The vorticity at which a superconducting disc nucleates in a non-uniform field

The linearized Ginzburg–Landau operator H = (−i∇ − A)² acts on the continuum disc r < 1, with ∂ψ/∂r = 0 at r = 1. The field is B = 12r², plus a line of 0.25 flux quanta at the centre, where ψ vanishes, so A_φ = 0.25/r + 3r³. Which angular factor e^(imφ) has the lowest level E, and what is E?

Bounds are rounded outwards (lower ones down, upper ones up). Gaps come from the printed numbers.

The enclosed flux is Φ = 0.25 + 3r⁴ quanta, and sector m has the potential (m − Φ)²/r². Since 0.25 ≤ Φ ≤ 3.25, any m < 0 or m > 4 has a higher potential everywhere than the nearer of those two, and can't be lowest. Put x = r² and write the radial function as r^|m − 0.25| f(x). For f > 0 obeying the boundary conditions, a sector's lowest level lies within the range of Hf/f (Barta). When its numerator and denominator are expanded in x^j(1 − x)^(n − j), with n the larger degree, Hf/f is a weighted mean of the ratios of their coefficients. Numerical solutions suggest separating the sectors at 3.1.

m = 1: Hf = [−8x f″ − 14f′ − (9x − 18x³)f]/2, with f′(1) = −(3/8)f(1).
  f = 25 − 6x − 9x² + 6x³, f′ = −6 − 18x + 18x²,
  Hf/f = (84 + 171x − 486x² + 531x³ − 162x⁴ − 162x⁵ + 108x⁶)/(50 − 12x − 18x² + 12x³).
The ratios are 84/50 ≈ 1.68, 675/288 ≈ 2.34, 1629/672 ≈ 2.42, 1977/820 ≈ 2.41, 1485/558 ≈ 2.66, 522/204 ≈ 2.56, 84/32 ≈ 2.63, all below 3.1.

m = 0: Hf = [−8x f″ − 10f′ + (3x + 18x³)f]/2, with f′(1) = −(1/8)f(1).
  f = 14 − 9x + x² + 2x³, f′ = −9 + 2x + 6x²,
  Hf/f = (90 + 6x − 183x² + 255x³ − 156x⁴ + 18x⁵ + 36x⁶)/(28 − 18x + 2x² + 4x³).
The ratios are 90/28 ≈ 3.21, 546/150 ≈ 3.64, 1197/332 ≈ 3.61, 1383/392 ≈ 3.53, 921/264 ≈ 3.49, 309/98 ≈ 3.15, 66/16 ≈ 4.13, all above 3.1.

m = 2: Hf = [−8x f″ − 22f′ − (21x − 18x³)f]/2, with f′(1) = −(7/8)f(1).
  f = 16 − 5x − 7x² + 4x³, f′ = −5 − 14x + 12x²,
  Hf/f = (110 + 84x − 351x² + 435x³ − 174x⁴ − 126x⁵ + 72x⁶)/(32 − 10x − 14x² + 8x³).
The ratios are 110/32 ≈ 3.44, 744/182 ≈ 4.09, 1719/416 ≈ 4.13, 2071/492 ≈ 4.21, 1515/320 ≈ 4.73, 507/110 ≈ 4.61, 50/16 ≈ 3.13, all above 3.1.

m = 3: Hf = [−8x f″ − 30f′ − (33x − 18x³)f]/2, with f′(1) = −(11/8)f(1).
  f = 18 − 9x − x², f′ = −9 − 2x,
  Hf/f = (270 − 518x + 297x² + 357x³ − 162x⁴ − 18x⁵)/(36 − 18x − 2x²).
The ratios are 270/36 ≈ 7.50, 832/162 ≈ 5.14, 925/286 ≈ 3.23, 840/246 ≈ 3.41, 721/102 ≈ 7.07, 226/16 ≈ 14.13, all above 3.1.

m = 4: Hf = [−8x f″ − 38f′ − (45x − 18x³)f]/2, with f′(1) = −(15/8)f(1).
  f = 23 − 15x, f′ = −15,
  Hf/f = (570 − 1035x + 675x² + 414x³ − 270x⁴)/(46 − 30x).
The ratios are 570/46 ≈ 12.39, 1245/154 ≈ 8.08, 990/186 ≈ 5.32, 939/94 ≈ 9.99, 354/16 ≈ 22.13, all above 3.1.

So the ground state has m = 1. Polynomials fitted to flatten Hf/f about the numerical energies, checked exactly, for it and for m = 0, which lies about 1.08 higher:
degree | E ≥ | E ≤ | m = 0 level ≥ | ≤ | E's gap/splitting | seconds
3 | 2.36 | 2.53 | 3.33 | 3.72 | 0.16 | 0.009
4 | 2.421 | 2.474 | 3.497 | 3.556 | 0.049 | 0.009
6 | 2.4462 | 2.4488 | 3.5237 | 3.5261 | 0.0024 | 0.01
8 | 2.4475107 | 2.4475163 | 3.524854 | 3.524896 | 5.2e-6 | 0.02

The candidate sectors' lowest levels are about 3.525 (m = 0), 2.448 (m = 1), 4.120 (m = 2), 7.580 (m = 3) and 13.022 (m = 4).

The lowest sector as B is scaled, with the flux line fixed:
factor | m | lower | upper
0.3 | 0 | 1.0512 | 1.0513
0.55 | 1 | 1.6965 | 1.6966
0.85 | 1 | 2.0840 | 2.0841
1 | 1 | 2.4475 | 2.4476
1.1 | 1 | 2.7457 | 2.7458